A two-dimensional donor in a magnetic field, with a flux line: moment bounds

In effective atomic units H = ½(p + A)² − 1/r in the continuum plane, with A_φ = r + 0.25/r and no spin. Enclose E, the lowest level that goes as e^(imφ) with m = −3 and vanishes at the origin.

Bounds are rounded outwards (lower ones down, upper ones up). Gaps and percentages come from the printed numbers.

The radial potential is 3.78125/r² − 1/r − 2.75 + ½r². Without the charge, the lowest radial function is g = r^(11/4) exp(−½r²), at 1. Write E = 1 − b. Then b > 0, and dropping the r² term gives b ≤ 2567/676.

The true radial function ψ is positive, so μⱼ = ∫rʲgψ dr are moments of a positive measure. Testing the equation against rʲg gives (b + j)μⱼ₊₁ = μⱼ + ½j(j + 11/2)μⱼ₋₁. From μ₀ = 1,
  μ₁ = 1/b
  μ₂ = (μ₁ + (13/4)μ₀)/(b + 1) = (4 + 13b)/[4b(1 + b)]
  μ₃ = (μ₂ + (15/2)μ₁)/(b + 2) = (34 + 43b)/[4b(1 + b)(2 + b)]
  μ₄ = (μ₃ + (51/4)μ₂)/(b + 3) = (544 + 1702b + 663b²)/[16b(1 + b)(2 + b)(3 + b)]
  μ₅ = (μ₄ + 19μ₃)/(b + 4) = (8296 + 14090b + 3931b²)/[16b(1 + b)(2 + b)(3 + b)(4 + b)]
  μ₆ = (μ₅ + (105/4)μ₄)/(b + 5) = (261664 + 828320b + 472894b² + 69615b³)/[64b(1 + b)(2 + b)(3 + b)(4 + b)(5 + b)]

So every Hankel determinant of the moments is positive. Each is cleared of positive factors here, and solved within the interval left so far.
  μ₀μ₂ − μ₁²: −4 + 13b² > 0, so b ≥ 0.55470.
  μ₁μ₃ − μ₂²: 104 + 84b − 270b² − 169b³ > 0, so b ≤ 0.64607.
  3×3, from μ₀ to μ₄: 704 − 544b − 7360b² − 3192b³ + 14264b⁴ + 13826b⁵ + 3211b⁶ > 0, so b ≥ 0.58798.
  3×3, from μ₁ to μ₅: 350336 + 1329280b + 1127776b² − 2193808b³ − 5570200b⁴ − 4488068b⁵ − 1514016b⁶ − 181337b⁷ > 0, so b ≤ 0.59162.
  4×4, from μ₀ to μ₆: 139055104 + 1005293568b + 1678885888b² − 2946432000b³ − 11864352256b⁴ − 9260607744b⁵ + 9601149248b⁶ + 23836810304b⁷ + 20228103008b⁸ + 9241221648b⁹ + 2401737204b¹⁰ + 333455772b¹¹ + 19160037b¹² > 0, so b ≥ 0.58971.

To illustrate, take b a little off the final result. At b = 0.58, μ₁ to μ₄ are 1.72414, 3.14819, 6.23226 and 12.9530, and the matrix from μ₀ has pivots 1.00, 0.176 and −0.64. At b = 0.6, μ₁ to μ₅ are 1.66667, 3.07292, 5.98958, 12.5470 and 27.4672, and the matrix from μ₁ has pivots 1.67, 0.324 and −1.0. So both are excluded.

Exact root isolation continues this, with abs(b) taken at the last upper bound:
last moment | degree in b | b ≥ | b ≤ | gap/abs(b) | seconds
μ₂ | 2 | 0.5 | 3.8 | 5.6 | <0.001
μ₃ | 3 | 0.554 | 0.647 | 0.16 | 0.001
μ₄ | 6 | 0.587 | 0.647 | 0.10 | 0.002
μ₅ | 7 | 0.5879 | 0.5917 | 0.0064 | 0.004
μ₆ | 12 | 0.5897 | 0.5917 | 0.0034 | 0.006
μ₇ | 14 | 0.58971 | 0.58990 | 3.2e-4 | 0.008
μ₈ | 20 | 0.589811 | 0.589898 | 1.5e-4 | 0.01
μ₉ | 22 | 0.5898113 | 0.5898214 | 1.7e-5 | 0.02
μ₁₀ | 30 | 0.5898169 | 0.5898214 | 7.6e-6 | 0.04
μ₁₁ | 33 | 0.58981691 | 0.58981752 | 1.0e-6 | 0.05
μ₁₂ | 42 | 0.58981725 | 0.58981752 | 4.6e-7 | 0.1
So 0.41018248 ≤ E ≤ 0.41018275. First-order theory gives b ≈ Γ(13/4)/Γ(15/4) ≈ 0.5764, which understates the binding by 2.3%.